BeHe₃⁹⁺ as a square: a two-sided bound from Temple's inequality, with the next level bounded by Sturmians

An electron moves around these fixed nuclei, with positions (x, y, z) in bohr:
  1: charge 4 at (0.109, 0.109, 0)
  2: charge 2 at (−0.491, 0.109, 0)
  3: charge 2 at (−0.491, −0.491, 0)
  4: charge 2 at (0.109, −0.491, 0)
E is the ground-state energy. In atomic units, without the constant repulsion between the nuclei, H = −∇²/2 + V, where V is the sum over the nuclei of −(charge)/(distance from the nucleus). Write Δ for ∇².
A variational calculation with many Gaussians gives E ≈ −17.659 (computed). It guides the search, but the proof does not rely on it. The task is to bound E from both sides, without a basis set. Proved bounds are rounded outwards at each step, and the window comes from the printed bounds.

Let E₁ be the next level among states that are even in z, as the lowest one is. On these states (H − E)(H − E₁) ≥ 0, as no level lies between. For a trial state with mean ⟨H⟩ < E₁ and variance σ² = ⟨H²⟩ − ⟨H⟩², that gives
  ⟨H⟩ − σ²/(E₁ − ⟨H⟩) ≤ E ≤ ⟨H⟩ (Temple's inequality).
E₁ may be replaced by a proved lower bound that is still above ⟨H⟩, but not by a variational estimate, which is too high. So first bound E₁ from below.

Let T = (k² − ∇²)/2. By the Birman–Schwinger principle, H has as many levels below −k²/2 as −kT⁻¹V has eigenvalues above k. For one nucleus of charge Z, that operator's eigenvalues are Z/n, and its eigenfunctions are the Sturmians of shell n, which are hydrogen-like orbitals that all have the exponent k. Keep the shells n ≤ N on each nucleus, and raise its other eigenvalues to Z/(N + 1). In the inner product ⟨f|T|g⟩, that gives
  −kT⁻¹V ≤ C + F,
where the number C is the sum of Z/(N + 1) over the nuclei, and F is the sum of Z(1/n − 1/(N + 1)) times the projection on each shell that is kept. F has finite rank, so its eigenvalues are those of a small matrix of the Sturmians' overlaps. These are polynomials times exponentials, such as (1 + kR) exp(−kR) for two 1s Sturmians a distance R apart. If C plus F's second largest eigenvalue on these states is at most k, then E₁ ≥ −k²/2. Each step tries one more shell on each group of nuclei, up to N = 3, and keeps the best if it gains enough. Here are the smallest such k, rounded up, as shells are added, where N is listed for the groups of nuclei {1}, {2, 4} and {3}:
  N | size of the matrix | C | k | F's two largest eigenvalues | −k²/2, rounded down
  1, 1, 1 | 4 | 5.000 | 6.14 | 2.061, 1.137 | −18.9
  2, 1, 1 | 7 | 4.333 | 5.72 | 2.743, 1.384 | −16.4 (kept)
  1, 2, 1 | 10 | 4.333 | 5.73 | 2.299, 1.390 | −16.5
  1, 1, 2 | 7 | 4.667 | 6.07 | 2.093, 1.398 | −18.5
  3, 1, 1 | 13 | 4.000 | 5.66 | 3.078, 1.651 | −16.1
  2, 2, 1 | 13 | 3.667 | 5.37 | 3.015, 1.701 | −14.5 (kept)
  2, 1, 2 | 10 | 4.000 | 5.61 | 2.787, 1.600 | −15.8
  3, 2, 1 | 19 | 3.333 | 5.32 | 3.357, 1.985 | −14.2
  2, 3, 1 | 25 | 3.333 | 5.25 | 3.293, 1.916 | −13.8
  2, 2, 2 | 16 | 3.333 | 5.23 | 3.135, 1.890 | −13.7 (kept)
  3, 2, 2 | 22 | 3.000 | 5.18 | 3.480, 2.175 | −13.5
  2, 3, 2 | 28 | 3.000 | 5.12 | 3.439, 2.112 | −13.2 (kept)
  2, 2, 3 | 22 | 3.167 | 5.16 | 3.264, 1.992 | −13.4
  3, 3, 2 | 34 | 2.667 | 5.07 | 3.787, 2.400 | −12.9
  2, 3, 3 | 34 | 2.833 | 5.06 | 3.579, 2.217 | −12.9 (kept)
  3, 3, 3 | 40 | 2.500 | 5.01 | 3.929, 2.501 | −12.6 (kept)
At k = 5.01, the condition was verified in interval arithmetic, which proves E₁ ≥ −12.6.

Terms that are alike share a coefficient, and are written as sums:
  Σ is over all the nuclei
  Σ_A is over nucleus 1
  Σ_K is over the pairs (1, 2) and (1, 4), 0.60 apart
  Σ_L is over the pairs (2, 3) and (4, 3), 0.60 apart
  Σ_M is over the pair (1, 3), 0.85 apart
  Σ_N is over the pair (2, 4), 0.85 apart
  Σ_T is over the triples (1, 2, 3) and (1, 4, 3)
Inside a sum, a, b and d are the electron's distances from the first, second and third nucleus. So |∇a| = 1 and Δa = 2/a, and c = ∇a·∇b is the cosine of the angle between the directions to the two nuclei. Also r² = x² + y² + z².

Now take ψ = P, with P a combination of Slater-like functions, so that Hψ = VP − ΔP/2. The variance is the mean square of Hψ/ψ − ⟨H⟩, the deviation of the local energy. The tables of regions show where that is large, but do not steer the search. Each round scans a fixed list of functions, with exponents and constants sized from the variational calculation, skipping any that are nearly combinations of those in use. Of the candidates that do not raise ⟨H⟩ too far, it keeps the one that gives the least σ². The others shown are sampled afterwards, favouring a low σ² or ⟨H⟩ but leaving out near-ties with the one kept. These rounds are only computed, and the last state is then treated rigorously.

Using the computed E, draw an exponent at random near 0.9√(−2E), and round it. Start with equal orbitals on all the nuclei, P = Σ(exp(−5.1a)).
Then ⟨H⟩ ≈ −15.29 and σ² ≈ 110. Temple's correction is about 110/2.7 ≈ 41.

Round 1. The variance comes from these regions:
  region | probability | share of σ² | mean deviation there
  within 0.2 of nucleus 1 | 7% | 2% | −3
  within 0.2 of nucleus 2 or 4 | 14% | 56% | 11
  within 0.2 of nucleus 3 | 7% | 29% | 12
  in between | 63% | 12% | −3.1
  over 0.5 from every nucleus | 9% | 1% | −2.3
Some of the candidates have these Laplacians:
  f = exp(−5.1√(0.1 + r²)), Δf = (26.01r²/(0.1 + r²) + 5.1r²/((0.1 + r²)√(0.1 + r²)) − 15.3/√(0.1 + r²)) exp(−5.1√(0.1 + r²)).
  f = Σ_A(exp(−5.1a)/(0.3 + a)), Δf = Σ_A((−10.2/(a(0.3 + a)) + 26.01/(0.3 + a) − 2/(a(0.3 + a)²) + 10.2/(0.3 + a)² + 2/(0.3 + a)³) exp(−5.1a)).
  f = Σ_N(ab exp(−5a − 5b)), Δf = Σ_N((2a/b + 2b/a − 10a(2 + c) − 10b(2 + c) + 2c + 50ab(1 + c)) exp(−5a − 5b)).
  f = Σ_A(exp(−10a)), Δf = Σ_A((100 − 20/a) exp(−10a)).
  f = Σ_N((a + b) exp(−2.55a − 2.55b)), Δf = Σ_N((2/a − 5.1(a + b)/a + 2/b − 5.1(a + b)/b − 10.2(1 + c) + 13.005(1 + c)(a + b)) exp(−2.55a − 2.55b)).
With the coefficients that minimize σ² for each of the 90 candidates, the results include:
  function | its coefficient | ⟨H⟩ | σ²
  exp(−5.1√(0.1 + r²)) | 7.9 | −17.25 | 28.6
  Σ_T(exp(−1.7a − 1.7b − 1.7d)) | 15 | −16.35 | 11.8
  Σ_A(exp(−5.1a)/(0.3 + a)) | no gain (meaning under about 1%)
  Σ_N(ab exp(−5a − 5b)) | 300 | −16.24 | 19.2
  Σ_A(exp(−10a)) | no gain
  Σ_N((a + b) exp(−2.55a − 2.55b)) | 19 | −15.92 | 15.1
Keep Σ_T(exp(−1.7a − 1.7b − 1.7d)). Rounded, P = Σ(exp(−5.1a)) + 15 Σ_T(exp(−1.7a − 1.7b − 1.7d)).
Then ⟨H⟩ ≈ −16.4 and σ² ≈ 12. Temple's correction is about 12/3.8 ≈ 3.2.

Round 2. The variance comes from these regions:
  region | probability | share of σ² | mean deviation there
  within 0.2 of nucleus 1 | 5% | 64% | −10
  within 0.2 of nucleus 2 or 4 | 9% | 5% | 1.9
  within 0.2 of nucleus 3 | 4% | 9% | 3.7
  in between | 72% | 22% | 0.2
  over 0.5 from every nucleus | 10% | under 0.5% | −0.1
Some of the candidates have these Laplacians:
  f = Σ_A(exp(−5.1a)), Δf = Σ_A((26.01 − 10.2/a) exp(−5.1a)).
  f = Σ_N(exp(−2.55a − 2.55b)), Δf = Σ_N((−5.1/a − 5.1/b + 13.005(1 + c)) exp(−2.55a − 2.55b)).
  f = Σ_M((a − b) exp(−5.1a)), Δf = Σ_M((2/a − 10.2(a − b)/a − 2/b + 10.2(c − 1) + 26.01(a − b)) exp(−5.1a)).
  f = Σ_K(exp(−2.55a − 2.55b)/(a + b)), Δf = Σ_K((−5.1/(a(a + b)) − 5.1/(b(a + b)) + 13.005(1 + c)/(a + b) − 2/(a(a + b)²) − 2/(b(a + b)²) + 10.2(1 + c)/(a + b)² + 4(1 + c)/(a + b)³) exp(−2.55a − 2.55b)).
  f = Σ_K(exp(−5.1b)/(0.3 + a)), Δf = Σ_K((−10.2/(b(0.3 + a)) + 26.01/(0.3 + a) − 2/(a(0.3 + a)²) + 10.2c/(0.3 + a)² + 2/(0.3 + a)³) exp(−5.1b)).
  f = Σ_L(exp(−5.1a)/(1 + b)), Δf = Σ_L((−10.2/(a(1 + b)) + 26.01/(1 + b) − 2/(b(1 + b)²) + 10.2c/(1 + b)² + 2/(1 + b)³) exp(−5.1a)).
With the coefficients that minimize σ² for each of the 89 candidates, the results include:
  function | its coefficient | ⟨H⟩ | σ²
  Σ_A(exp(−5.1a)) | 12 | −17.46 | 2.20
  Σ_N(exp(−2.55a − 2.55b)) | −6.2 | −16.42 | 11.4
  Σ_M((a − b) exp(−5.1a)) | −7.6 | −17.00 | 5.42
  Σ_K(exp(−2.55a − 2.55b)/(a + b)) | 1.5 | −16.54 | 11.2
  Σ_K(exp(−5.1b)/(0.3 + a)) | −0.37 | −16.38 | 11.4
  Σ_L(exp(−5.1a)/(1 + b)) | −0.81 | −16.45 | 11.1
Keep Σ_A(exp(−5.1a)). Rounded, P = Σ(exp(−5.1a)) + 24 Σ_T(exp(−1.7a − 1.7b − 1.7d)) + 12 Σ_A(exp(−5.1a)).
Then ⟨H⟩ ≈ −17.44 and σ² ≈ 2.2. Temple's correction is about 2.2/4.8 ≈ 0.46.

Round 3. The variance comes from these regions:
  region | probability | share of σ² | mean deviation there
  within 0.2 of nucleus 1 | 14% | 20% | −0.9
  within 0.2 of nucleus 2 or 4 | 6% | 3% | −0.2
  within 0.2 of nucleus 3 | 2% | 14% | 3.2
  in between | 68% | 60% | within ±0.05
  over 0.5 from every nucleus | 10% | 3% | 0.5
Some of the candidates have these Laplacians:
  f = Σ_K((a − b) exp(−5.1a)), Δf = Σ_K((2/a − 10.2(a − b)/a − 2/b + 10.2(c − 1) + 26.01(a − b)) exp(−5.1a)).
  f = Σ_A(a² exp(−15a)), Δf = Σ_A((6 − 90a + 225a²) exp(−15a)).
  f = Σ_M(ab exp(−5a − 5b)), Δf = Σ_M((2a/b + 2b/a − 10a(2 + c) − 10b(2 + c) + 2c + 50ab(1 + c)) exp(−5a − 5b)).
  f = Σ_K((b − a) exp(−5.1b)), Δf = Σ_K((−2/a + 2/b − 10.2(b − a)/b + 10.2(c − 1) + 26.01(b − a)) exp(−5.1b)).
  f = exp(−10√(0.3 + r²)), Δf = (100r²/(0.3 + r²) + 10r²/((0.3 + r²)√(0.3 + r²)) − 30/√(0.3 + r²)) exp(−10√(0.3 + r²)).
  f = Σ_L((a − b) exp(−5.1a)), Δf = Σ_L((2/a − 10.2(a − b)/a − 2/b + 10.2(c − 1) + 26.01(a − b)) exp(−5.1a)).
With the coefficients that minimize σ² for each of the 88 candidates, the results include:
  function | its coefficient | ⟨H⟩ | σ²
  Σ_K((a − b) exp(−5.1a)) | 5.6 | −17.631 | 0.580
  Σ_A(a² exp(−15a)) | 130 | −17.529 | 1.70
  Σ_M(ab exp(−5a − 5b)) | 220 | −17.487 | 1.96
  Σ_K((b − a) exp(−5.1b)) | −0.84 | −17.463 | 2.15
  exp(−10√(0.3 + r²)) | 410 | −17.603 | 0.958
  Σ_L((a − b) exp(−5.1a)) | −12 | −17.513 | 1.83
Keep Σ_K((a − b) exp(−5.1a)). Rounded, P = Σ(exp(−5.1a)) + 13 Σ_T(exp(−1.7a − 1.7b − 1.7d)) + 20 Σ_A(exp(−5.1a)) + 5.6 Σ_K((a − b) exp(−5.1a)).
Then ⟨H⟩ ≈ −17.63 and σ² ≈ 0.59. Temple's correction is about 0.59/5.0 ≈ 0.12.

Round 4. The variance comes from these regions:
  region | probability | share of σ² | mean deviation there
  within 0.2 of nucleus 1 | 17% | 17% | 0.1
  within 0.2 of nucleus 2 or 4 | 5% | 15% | −1.2
  within 0.2 of nucleus 3 | 1% | 30% | 2.7
  in between | 67% | 31% | −0.1
  over 0.5 from every nucleus | 10% | 7% | 0.5
Some of the candidates have these Laplacians:
  f = Σ_M((b² − a²) exp(−15b)), Δf = Σ_M((30a²/b − 90b − 225a² + 60ac + 225b²) exp(−15b)).
  f = Σ_L(exp(−1.02a − 4.08b)), Δf = Σ_L((−2.04/a − 8.16/b + 1.0404(17 + 8c)) exp(−1.02a − 4.08b)).
  f = Σ_K(exp(−1.02a − 4.08b)), Δf = Σ_K((−2.04/a − 8.16/b + 1.0404(17 + 8c)) exp(−1.02a − 4.08b)).
With the coefficients that minimize σ² for each of the 87 candidates, the results include:
  function | its coefficient | ⟨H⟩ | σ²
  Σ_M((b² − a²) exp(−15b)) | 0.25 | −17.632 | 0.497
  exp(−10√(0.3 + r²)) | 97 | −17.632 | 0.556
  Σ_L(exp(−1.02a − 4.08b)) | −0.82 | −17.649 | 0.287
  Σ_K(exp(−1.02a − 4.08b)) | 5.6 | −17.651 | 0.208
Keep Σ_K(exp(−1.02a − 4.08b)). Rounded, P = Σ(exp(−5.1a)) + 30 Σ_T(exp(−1.7a − 1.7b − 1.7d)) + 55 Σ_A(exp(−5.1a)) + 14 Σ_K((a − b) exp(−5.1a)) + 6 Σ_K(exp(−1.02a − 4.08b)).
Then ⟨H⟩ ≈ −17.651 and σ² ≈ 0.21. Temple's correction is about 0.21/5.1 ≈ 0.041.

Round 5. The variance comes from these regions:
  region | probability | share of σ² | mean deviation there
  within 0.2 of nucleus 1 | 18% | 33% | 0.2
  within 0.2 of nucleus 2 or 4 | 5% | 9% | 0.1
  within 0.2 of nucleus 3 | 1% | 6% | −0.1
  in between | 67% | 34% | −0.12
  over 0.5 from every nucleus | 9% | 18% | 0.5
Some of the candidates have these Laplacians:
  f = Σ_K(a² exp(−5.1b)), Δf = Σ_K((6 − 10.2a²/b + 26.01a² − 20.4ac) exp(−5.1b)).
  f = Σ_K((a + b)² exp(−2.55a − 2.55b)), Δf = Σ_K((4(a + b)/a − 5.1(a + b)²/a + 4(a + b)/b − 5.1(a + b)²/b + 4(1 + c) − 20.4(1 + c)(a + b) + 13.005(1 + c)(a + b)²) exp(−2.55a − 2.55b)).
  f = Σ_L((a − b)² exp(−2.55a − 2.55b)), Δf = Σ_L((4(a − b)/a − 5.1(a − b)²/a − 4(a − b)/b − 5.1(a − b)²/b + 4(1 − c) + 13.005(1 + c)(a − b)²) exp(−2.55a − 2.55b)).
  f = Σ_K(ab exp(−5a − 5b)), Δf = Σ_K((2a/b + 2b/a − 10a(2 + c) − 10b(2 + c) + 2c + 50ab(1 + c)) exp(−5a − 5b)).
  f = Σ_M(exp(−5.1a − 2.55b)), Δf = Σ_M((−10.2/a − 5.1/b + 6.5025(5 + 4c)) exp(−5.1a − 2.55b)).
  f = Σ_A(a exp(−5.1a)), Δf = Σ_A((2/a − 20.4 + 26.01a) exp(−5.1a)).
With the coefficients that minimize σ² for each of the 86 candidates, the results include:
  function | its coefficient | ⟨H⟩ | σ²
  Σ_K(a² exp(−5.1b)) | −1.7 | −17.6545 | 0.159
  Σ_K((a + b)² exp(−2.55a − 2.55b)) | −1.1 | −17.6531 | 0.195
  Σ_L((a − b)² exp(−2.55a − 2.55b)) | −8.0 | −17.6536 | 0.135
  Σ_K(ab exp(−5a − 5b)) | 110 | −17.6537 | 0.0983
  Σ_N(exp(−2.55a − 2.55b)) | 4.4 | −17.6511 | 0.206
  Σ_M(exp(−5.1a − 2.55b)) | −11 | −17.6498 | 0.191
  Σ_A(a exp(−5.1a)) | 2.0 | −17.6503 | 0.205
Keep Σ_K(ab exp(−5a − 5b)). Rounded, P = Σ(exp(−5.1a)) + 20 Σ_T(exp(−1.7a − 1.7b − 1.7d)) + 38 Σ_A(exp(−5.1a)) + 8 Σ_K((a − b) exp(−5.1a)) + 4.6 Σ_K(exp(−1.02a − 4.08b)) + 110 Σ_K(ab exp(−5a − 5b)).
Then ⟨H⟩ ≈ −17.654 and σ² ≈ 0.099. Temple's correction is about 0.099/5.1 ≈ 0.019.
One more round still finds a gain, but only five rounds were planned, so stop here.

For the last state kept, integration with interval arithmetic on boxes, with separate bounds at the nuclei and far away, gives −17.6555 ≤ ⟨H⟩ ≤ −17.6521 and σ² ≤ 0.101. Temple's correction is at most 0.101/5.05 ≤ 0.0200, which proves −17.6755 ≤ E ≤ −17.6521, a window of 0.023.